Inner projections for two electrons on a 3-sphere, with truncated Coulomb repulsion

Two electrons on the surface of a 3-sphere in ℝ⁴ have H = −½(∇₁² + ∇₂²) + V, with V = 10/(1 + r) along the chord r, for unit radius. E is the lowest level of symmetry ³D°, whose states are functions of r times (x₁y₂ − x₂y₁)(z₁ + z₂) + (x₁z₂ − x₂z₁)(y₁ + y₂).

Bounds are rounded outwards (lower ones down, upper ones up). Gaps come from the printed numbers.

Write the state as f(r) times the free state with orbital momenta 1 and 2. On f, H = 11/2 + K + V, and means ⟨…⟩ have the weight r⁴(4 − r²)^(5/2) on [0, 2]. Here Krᵏ = ¼k(k + 10) rᵏ − k(k + 3) rᵏ⁻², so Kr² = −10 + 6r² and Kr³ = −18r + (39/4)r³. Its levels are 0, 6, 14, … ⟨Krᵏ⟩ = 0 and ⟨r⟩ = μ = (8192/2079)/π ≈ 1.254254 give ⟨r²⟩ = 5/3, ⟨r³⟩ = (24/13)μ, ⟨r⁴⟩ = 10/3, ⟨r⁵⟩ = (256/65)μ, ⟨r⁶⟩ = 15/2 and ⟨r⁷⟩ = (2048/221)μ.

Schwarz's inequality gives V ≥ |g⟩⟨g|/⟨g²/V⟩ for any g. Choosing g = (K − ε)f makes this weaker repulsion solvable: it lifts as many of K's levels above ε as the quadratic form G = ⟨fg⟩ + ⟨g²/V⟩ has negative directions. Try f = 1, with Kf = 0 and 1/V = (1 + r)/10:
⟨(1 + r)f²⟩ = ⟨1 + r⟩ = 1 + μ.
So G ≈ 0.225425ε² − ε, negative from 0 to 4.436. Hence E − 11/2 ≥ 4.436.

At ε = 4.458, one level must be lifted:
f = 1 + 0.31r² − 0.063r³
g = −7.558 + 1.134r + 0.47802r² − 0.333396r³
⟨fg⟩ ≈ ⟨−7.558 + 1.134r − 1.86496r² + 0.494298r³ + 0.0767442r⁴ − 0.133468r⁵ + 0.02100395r⁶⟩ ≈ −8.34534
⟨g²/V⟩ ≈ ⟨5.712336 + 3.998182r − 2.308134r² + 0.0183969r³ + 0.5596124r⁴ − 0.08463789r⁵ − 0.0207587r⁶ + 0.01111529r⁷⟩ ≈ 8.34356.
G ≈ −0.00178 < 0, so E − 11/2 ≥ 4.458. Bazley's projection on 1, 2, 4, 8 and 16 of K's eigenfunctions gives 4.436, 4.4566, 4.45899, 4.4591617 and 4.459167228.

Building f from the first n of 1, r², r³, …, with Rayleigh–Ritz in the same, encloses E − 11/2. Gaps are relative to V's shift of this level, about 4.46.
n | lower | upper | gap | time
2 | 4.4566 | 4.4604 | 0.085% | 9 ms
3 | 4.45893 | 4.45923 | 0.0067% | 10 ms
4 | 4.459145 | 4.459171 | 0.00058% | 10 ms
6 | 4.45916712 | 4.45916734 | 4.9×10⁻⁶% | 20 ms
8 | 4.4591673227 | 4.4591673245 | 4.0×10⁻⁸% | 30 ms
So 9.9591673227 ≤ E ≤ 9.9591673245.